Magnetization steps of spins 1 on a 10-site fragment of the face-centred cubic lattice

All 10 sites have spin s = 1. H = Σ J Sᵢ·Sⱼ over 17 bonds:
J = 1 on 1–3, 1–7, 1–8, 2–4, 2–9, 3–4, 3–5, 3–7, 3–8, 4–6, 4–9, 4–10, 5–8, 6–9, 6–10, 7–8, 9–10
Bound the lowest energy E(S) of each total spin. With M the total Sᶻ, which M are provably the ground state's in H − hM?

Bounds on E(S) are rounded outwards (lower ones down, upper ones up), and the largest ε is rounded up. Gaps, steps and percentages come from the printed numbers.

The polarized state has E(10) = 17×1 = 17. A magnon Σ uᵢS⁻ᵢ lowers this by ε if εuᵢ = Σⱼ J sⱼ(uᵢ − uⱼ). Here Σⱼ J sⱼ is 3 on {1,6,7,10}, 2 on {2,5}, 5 on {3,4} and 4 on {8,9}, which leads to ε(ε − 2)²(ε − 4)²(ε − 5)³(ε² − 7ε + 2) = 0. The largest ε is the top root of ε² − 7ε + 2, just under 6.7016. With each spin split into 2s spins 1/2, magnons are bosons whose hard cores and SᶻSᶻ repulsion (J > 0) only raise the energy, so E(10 − k) ≥ 17 − 6.7016k, and ε is the saturation field.

For S = 8, split H − (35/6)M into solvable pieces, whose minima add up to a lower bound. S(A) sums the spins on the sites A, and a ⊗ b → c gives the sizes of two spins and of their sum. M′ is a piece's own M:
  (1/4) S₁·S₇ − (1/2)M′ is least at 1 ⊗ 1 → 1: (1/4)×(−1) − (1/2)×1 = −3/4; likewise S₆·S₁₀
  (1/12) S₂·S₉ − (1/6)M′ is least at 1 ⊗ 1 → 1: (1/12)×(−1) − (1/6)×1 = −1/4; likewise S₅·S₈
  S₃·S₄ − M′ is least at 1 ⊗ 1 → 0: −2 − 1×0 = −2
  (5/12) S₃·S(1,5,7) − (5/3)M′ is least at 1 ⊗ 3 → 3: (5/12)×(−1) − (5/3)×3 = −65/12; likewise S₄·S(2,6,10)
  (1/6) S₃·S(1,5,7,8) − (2/3)M′ is least at 1 ⊗ 4 → 3: (1/6)×(−5) − (2/3)×3 = −17/6; likewise S₄·S(2,6,9,10)
  (1/4) S₈·S(1,5) − (3/4)M′ is least at 1 ⊗ 2 → 2: (1/4)×(−1) − (3/4)×2 = −7/4; likewise S₈·S(5,7), S₉·S(2,6) and S₉·S(2,10)
  (1/6) S(1,7,8)² − M′ is least at spin 2: (1/6)×6 − 1×2 = −1; likewise S(6,9,10)²
  (5/24) S(2,4,9)² − (5/4)M′ is least at spin 2: (5/24)×6 − (5/4)×2 = −5/4; likewise S(3,5,8)²
  (5/24) S(1,3,7,8)² − (5/4)M′ is least at spin 2: (5/24)×6 − (5/4)×2 = −5/4; likewise S(4,6,9,10)²
Bonds in several pieces get their full J: 2×5/12 + 1/6 = 1 on 1–3, 2–4, 3–8; 5/12 + 1/3 + 1/4 = 1 on 1–7, 1–8; 5/12 + 2×1/4 + 1/12 = 1 on 2–9 (and bonds equivalent by symmetry). The pieces' fields total 5/3 + 5/4 + 1 + 3/4 + 2/3 + 1/2 = 35/6 on 1, 6, 7, 10; 5/3 + 5/4 + 2×3/4 + 2/3 + 1/6 = 21/4 on 2, 5; 5/3 + 2×5/4 + 1 + 2/3 = 35/6 on 3, 4; 2×5/4 + 1 + 2×3/4 + 2/3 + 1/6 = 35/6 on 8, 9. The field missing on single spins costs at most 2×(7/12)×1 = 7/6. Subtract the squares' s(s+1) terms, 47/6. The sum is −2×3/4 − 2×1/4 − 2 − 2×65/12 − 2×17/6 − 4×7/4 − 2×1 − 2×5/4 − 2×5/4 − 7/6 − 47/6 = −87/2, so at M = S, E(S) ≥ −87/2 + (35/6)S.

A moment bound minimizes ⟨H⟩ requiring only ⟨O†O⟩ ≥ 0 for spin polynomials O of a given degree (at degree 3, scalars and vectors on connected sites), and that S² acts as S(S+1) in the moments used. From degree 2 it also uses two facts about a sector's lowest state: ⟨[H, Sᵢ·Sⱼ×Sₖ]⟩ = 0, and ⟨[O, [H, O]]⟩ ≥ 0 for O = Σ c Sᵢ·Sⱼ. At S = 8 the sizes are 17 (<0.1 s), 290 (0.3 s) and 1112 (2 s) moments. Certified bounds on E(S), with the pieces retuned for each S:
S | multiplets | magnons ≥ | pieces ≥ | degree 1 ≥ | degree 2 ≥ | degree 3 ≥ | trial ≤
9 | 9 | 10.298 | 9.707 | 2.499 | 10.233 | 10.298 | 10.299
8 | 45 | 3.596 | 3.166 | −2.001 | 4.646 | 4.831 | 4.835
7 | 155 | −3.105 | −1.834 | −6.001 | 0.299 | 0.507 | 0.534
6 | 405 | −9.807 | −6.546 | −9.501 | −3.407 | −3.233 | −3.188
5 | 837 | −16.508 | −10.000 | −12.501 | −6.599 | −6.441 | −6.395
4 | 1398 | −23.210 | −13.000 | −14.948 | −9.272 | −9.103 | −8.999
3 | 1890 | −29.912 | −14.834 | −16.484 | −11.323 | −11.220 | −11.215
2 | 2025 | −36.613 | −16.000 | −17.333 | −12.374 | −12.304 | −12.300
1 | 1585 | −43.315 | −16.000 | −17.794 | −12.809 | −12.670 | −12.649
0 | 603 | −50.016 | −16.000 | −18.001 | −13.001 | −12.797 | −12.795

Relative to the spectrum's width, about 17 + 12.795 = 29.795, the worst gaps to the trial energies are 125% for magnons (at S = 0), 13% for pieces (at S = 4), 26% for degree 1 (at S = 9), 0.92% for degree 2 (at S = 4) and 0.35% for degree 3 (at S = 4).

M = S is lowest wherever its trial energy − hS is below the lower bound − hS′ of every other spin S′. That proves these steps below saturation:
  M = 0 between h = 0 and −12.67 + 12.795 = 0.125
  M = 1 between h = −12.649 + 12.797 = 0.148 and −12.304 + 12.649 = 0.345
  M = 2 between h = −12.3 + 12.67 = 0.37 and −11.22 + 12.3 = 1.08
  M = 3 between h = −11.215 + 12.304 = 1.089 and −9.103 + 11.215 = 2.112
  M = 4 between h = −8.999 + 11.22 = 2.221 and −6.441 + 8.999 = 2.558
  M = 5 between h = −6.395 + 9.103 = 2.708 and −3.233 + 6.395 = 3.162
  M = 6 between h = −3.188 + 6.441 = 3.253 and 0.507 + 3.188 = 3.695
  M = 7 between h = 0.534 + 3.233 = 3.767 and 4.831 − 0.534 = 4.297
  M = 8 between h = 4.835 − 0.507 = 4.328 and 10.298 − 4.835 = 5.463
  M = 9 between h = 10.299 − 4.831 = 5.468 and 17 − 10.299 = 6.701
The widest of these, at 9/10 of the full M, spans 18% of the saturation field.